Stability against breakup of charges (−2, −2, +3, +3, −2) of masses (10, 3, 2, 2, 1)

Five point charges move in continuous three-dimensional space, with H = Σ pᵢ²/2mᵢ + Σᵢ<ⱼ qᵢqⱼ/rᵢⱼ and ħ = 1. Particles 1 to 5 have charges −2, −2, +3, +3, −2 and masses 10, 3, 2, 2, 1. E is the bottom of the spectrum, at zero total momentum, with identical particles symmetric in space. Labels such as 13 name groups of particles. Is there a bound state, and by how much?

All bounds are rounded outwards (lower ones down, upper ones up). Percentages come from the printed numbers and, except the first trial function's, are rounded down.

By the HVZ theorem the continuum starts at the lowest breakup into two fragments. A trial energy proves binding only against lower bounds on those. A fragment with no attraction counts as 0, and a pair with attraction −g/r and ν = 1/mᵢ + 1/mⱼ has −g²/(2ν). Triples are bounded below by a verified local energy (Barta) or by their pairs, and quadruples by a splitting into triples. Upper bounds come from Gaussians or from their own breakups. Rounded outwards:
13, 14: g = 6, ν = 0.6, energy −30
23, 24: g = 6, ν = 5/6, energy −21.6
35, 45: g = 6, ν = 1.5, energy −12
123, 124: [−35.698, −35.564], at least 18% below its pair 13
134: [−30.043, −30.000], not shown to be below its pair 13
135, 145: [−32.008, −31.929], at least 6.4% below its pair 13
234: [−21.628, −21.600], not shown to be below its pair 23
235, 245: [−23.736, −23.681], at least 9.6% below its pair 23
345: [−12.018, −12.000], not shown to be below its pair 35
1234: [−60.652, −51.600]
1235, 1245: [−36.416, −35.564]
1345: [−47.005, −42.000]
2345: [−37.038, −33.600]

The breakups, up to symmetry, are:
fragments | their charges | energy
235 + 14 | −1, +1 | [−53.736, −53.681]
135 + 24 | −1, +1 | [−53.608, −53.529]
1234 + 5 | +2, −2 | [−60.652, −51.600]
123 + 45 | −1, +1 | [−47.698, −47.564]
1345 + 2 | +2, −2 | [−47.005, −42.000]
1235 + 4 | −3, +3 | [−36.416, −35.564]
2345 + 1 | +2, −2 | [−37.038, −33.600]
134 + 25 | +4, −4 | [−30.043, −30.000]
234 + 15 | +4, −4 | [−21.628, −21.600]
345 + 12 | +4, −4 | [−12.018, −12.000]
125 + 34 | −6, +6 | 0
The threshold is in [−60.652, −53.681]. If the lowest breakup has oppositely charged fragments, their 1/r tail binds them. Here every breakup is of that type. So the system is bound whatever a trial function gives.

A first trial function is exp(−Σ aᵢⱼrᵢⱼ²), with a₁₃ = a₁₄ = 9.6, a₂₃ = a₂₄ = 5.9, a₃₅ = a₄₅ = 1.2 and the rest zero. Its kinetic energy is (3/2)Σaν ≈ (3/2)(2 × 9.6 × 0.6 + 2 × 5.9 × 5/6 + 2 × 1.2 × 1.5) ≈ 37.4. Each ⟨1/r⟩ is √(8/(πΩ)), where Ω is the pair's resistance in a network of conductances aᵢⱼ: Ω₁₂ = 0.1368, Ω₁₃ = Ω₁₄ = 0.08202, Ω₁₅ = 0.4688, Ω₂₃ = Ω₂₄ = 0.1147, Ω₂₅ = 0.5014, Ω₃₄ = 0.1198, Ω₃₅ = Ω₄₅ = 0.4466. The potential energy is 4 × 4.314 − 12 × 5.572 + 4 × 2.331 − 12 × 4.712 + 4 × 2.254 + 9 × 4.610 − 12 × 2.388 ≈ −75.0. The total, about −37.6, is 38% short of −60.652.

Sums of such Gaussians, symmetrized and with every aᵢⱼ locally optimized as a random search adds terms, under a growing cap on their widths, give in ball arithmetic the upper bounds U. Margins are relative, and rounded down.
Gaussians | U | margin below −60.652 | below −53.681 (no proof) | seconds
1 | −46.3 | −23.7% | −13.8% | 0.03
4 | −53.5 | −11.8% | −0.338% | 0.1
12 | −56.5 | −6.85% | 5.25% | 0.7
35 | −57.621 | −5.00% | 7.33% | 2.4
100 | −57.903 | −4.54% | 7.86% | 7.2
300 | −57.956 | −4.45% | 7.96% | 32

The system is bound, as argued above. But U doesn't get below −60.652, so no least binding energy is proved. A separate splitting of H into triples gives E ≥ −77.81, so the binding energy is at most 24.2.

In the last trial state (⟨1/r⟩ is rounded so as to raise the energy, and ⟨r⟩ is uncertified):
pairs | qᵢqⱼ | ⟨1/r⟩ | ⟨r⟩ | ⟨r⟩ of the pair alone
12 | +4 | 4.3677 | 0.300 | –
13, 14 | −6 | 7.0666 | 0.235 | 0.150
15 | +4 | 2.7709 | 0.487 | –
23, 24 | −6 | 5.5510 | 0.275 | 0.208
25 | +4 | 2.5570 | 0.518 | –
34 | +9 | 3.6266 | 0.351 | –
35, 45 | −6 | 2.9935 | 0.486 | 0.375